Lehmann's bounds on three ¹A₁ levels of LiH₂³⁺ (isosceles triangle with apex angle 120°, R = 0.8 bohr)

Two electrons move in the continuum around fixed nuclei: H(1) and H(2) are each a distance R from Li, at an angle of 120°, where R = 0.8. In atomic units Ĥ = h₁ + h₂ + 1/r₁₂, with h = −∇²/2 − 1/r_H(1) − 3/r_Li − 1/r_H(2). Energies omit the nuclear repulsion, 2·3/0.8 + 1/1.386 ≈ 8.222. The point group is C2v, with H(1) at (0, 0.69, −0.24), Li at (0, 0, 0.16) and H(2) at (0, −0.69, −0.24). In the sector ¹A₁ (totally symmetric), the levels are E₀ ≤ E₁ ≤ …, with each multiplet counted once. Enclose the lowest few together.

Energy bounds are rounded outwards (lower ones and ρ down, upper ones up), and certified gaps are rounded up. Heights above E₀ and their percentages come from the printed bounds.

The states of h below −0.62 are counted by the eigenvalues above 1 of its Birman–Schwinger kernel. Expanding that in 1950 Sturmians, with a bound on the rest, shows that eigenvalue number 31 is at most 0.917, so there are only 30: 13×a₁ + 7×b₂ + 7×b₁ + 3×a₂. Gaussian orbitals |i⟩ approximate those, and 6×a₁ + 3×b₁ + 3×b₂ + a₂ more allow for correlation. Bounds on their residuals prove h ≥ Σ eᵢ|i⟩⟨i| − 0.62(1 − P), where P projects on all 43. These are the main ones used below, with their radius about the centre of charge, their mean inverse distance from each kind of centre (which shows where they sit) and their e:

orbital | √⟨r²⟩ | ⟨1/r_H(1)⟩ | ⟨1/r_Li⟩ | e
1a₁ | 0.564 | 1.28 | 3.04 | −6.996
2a₁ | 1.23 | 1.03 | 1.16 | −2.897
3a₁ | 1.7 | 0.68 | 0.97 | −2.343
4a₁ | 2.2 | 0.65 | 0.59 | −1.480
5a₁ | 2.4 | 0.50 | 0.53 | −1.332
6a₁ | 2.8 | 0.47 | 0.52 | −1.306
7a₁ | 3.4 | 0.37 | 0.47 | −1.144

Without repulsion a configuration has its bare energy, the sum of its e. A state with an electron outside P is only known to lie above −6.996 − 0.62 = −7.616, a ceiling on every bound from these orbitals. Bazley's projection restores part of the repulsion: by Cauchy–Schwarz, 1/r₁₂ is at least the operator that is (Q r₁₂ Q)⁻¹ on a set Q of configurations and 0 elsewhere, so that replacement lowers every level.

Alone in Q, a configuration is lifted by 1/⟨r₁₂⟩, which is less than its true ⟨1/r₁₂⟩, while the others stay at their bare energies. The lowest few are:

sector | configuration | bare | ⟨r₁₂⟩ | bare + 1/⟨r₁₂⟩ | ⟨1/r₁₂⟩
¹A₁ | (1a₁)² | −6.996 − 6.996 = −13.992 | 0.7042 | −12.57 | 1.92
¹A₁ | 1a₁ 2a₁ | −6.996 − 2.897 = −9.893 | 1.208 | −9.07 | 1.15
¹A₁ | 1a₁ 3a₁ | −6.996 − 2.343 = −9.339 | 1.563 | −8.70 | 0.909
¹A₁ | 1a₁ 4a₁ | −6.996 − 1.480 = −8.476 | 2.087 | −8.00 | 0.593
¹A₁ | 1a₁ 5a₁ | −6.996 − 1.332 = −8.328 | 2.320 | −7.90 | 0.527
¹A₁ | 1a₁ 6a₁ | −6.996 − 1.306 = −8.302 | 2.679 | −7.93 | 0.507
¹A₁ | 1a₁ 7a₁ | −6.996 − 1.144 = −8.140 | 3.215 | −7.83 | 0.445

That projection supplies a ρ ≤ Eₙ. Take the lowest n Ritz functions ψ of K correlated Gaussians, with upper bounds λ and residuals r = (Ĥ − λ)ψ. If their matrix of (Ĥ − x)(Ĥ − ρ) has k negative eigenvalues, then at least k levels lie between x and ρ, so Eₙ₋ₖ > x. That is Lehmann's bound. Even with half its kinetic energy, h is certified to stay above −11.8. So with T the electrons' kinetic energy and any s > 0, Ĥ + c ≥ (T + s)/2 for c = 23.6 + s/2. Dividing the product by Ĥ + c gives a weighted bound, in which (ρ + c)μ takes the place of ‖r‖² when x is near λ, for a certified μ ≥ 2⟨r|(T + s)⁻¹|r⟩. For comparison, "one by one" estimates the gap from applying that to single functions from the top down, each taking as its ρ the better of the result for the level above and Bazley's bound on it.

¹A₁ has 19·20/2 (a₁⊗a₁) + 10·11/2 (b₂⊗b₂) + 10·11/2 (b₁⊗b₁) + 4·5/2 (a₂⊗a₂) = 310 configurations. With Q made from the lowest orbitals:

orbitals | size of Q | E₀ ≥ | E₁ ≥ | E₂ ≥ | E₃ ≥
1 | 1 | −12.573 | −9.893 | −9.339 | −8.476
2 | 2 | −12.563 | −9.893 | −9.339 | −8.476
3 | 4 | −12.537 | −9.339 | −9.037 | −8.476
4 | 5 | −12.533 | −9.339 | −9.036 | −8.476
6 | 12 | −12.499 | −9.032 | −8.659 | −8.328
9 | 18 | −12.496 | −9.029 | −8.657 | −8.328
13 | 34 | −12.489 | −9.003 | −8.655 | −8.140
30 | 153 | −12.473 | −8.992 | −8.626 | −7.977
36 | 211 | −12.437 | −8.956 | −8.608 | −7.967
43 | 310 | −12.307 | −8.901 | −8.555 | −7.953

Take n = 3, ρ = −7.953, s = 5 and c = 26.1. In brackets is each Ritz value's gap to its weighted lower bound, with both rounded outwards:

K | λ₀ | λ₁ | λ₂ | seconds
12 | −12.160 (0.526) | −8.761 (3.383) | −8.457 (3.528) | 1
24 | −12.195 (0.118) | −8.835 (1.059) | −8.514 (0.804) | 2.0
48 | −12.206 (0.018) | −8.858 (0.199) | −8.527 (0.181) | 5.2
96 | −12.2073 (0.0030) | −8.862 (0.020) | −8.530 (0.026) | 15
192 | −12.20759 (0.00033) | −8.8626 (0.0032) | −8.5306 (0.0037) | 51
384 | −12.207614 (0.000045) | −8.86275 (0.00044) | −8.53064 (0.00060) | 180

At K = 384, the certified gaps compare with the estimates from the matrix's diagonal alone:

level | ‖r‖²/(ρ − λ) | unweighted gap | μ(ρ + c)/(ρ − λ) | weighted gap | one by one
E₀ | 0.416/4.254614 ≈ 0.098 | 0.099 | 1.02×10⁻⁵·18.147/4.254614 ≈ 4.4×10⁻⁵ | 0.000045 | 5.3×10⁻⁵
E₁ | 0.534/0.90975 ≈ 0.59 | 0.63 | 2.19×10⁻⁵·18.147/0.90975 ≈ 0.00044 | 0.00044 | 0.0012
E₂ | 0.538/0.57764 ≈ 0.93 | 0.90 | 1.89×10⁻⁵·18.147/0.57764 ≈ 0.00059 | 0.00060 | 0.00059

level | leading configurations (uncertified) | best enclosure | height above E₀
E₀ | (1a₁)² 97% | [−12.207659, −12.207614] | —
E₁ | 1a₁ 2a₁ 92% | [−8.86319, −8.86275] | [3.344424, 3.344909] (±0.0073%)
E₂ | 1a₁ 3a₁ 91%, 1a₁ 7a₁ 6% | [−8.53124, −8.53064] | [3.676374, 3.677019] (±0.0088%)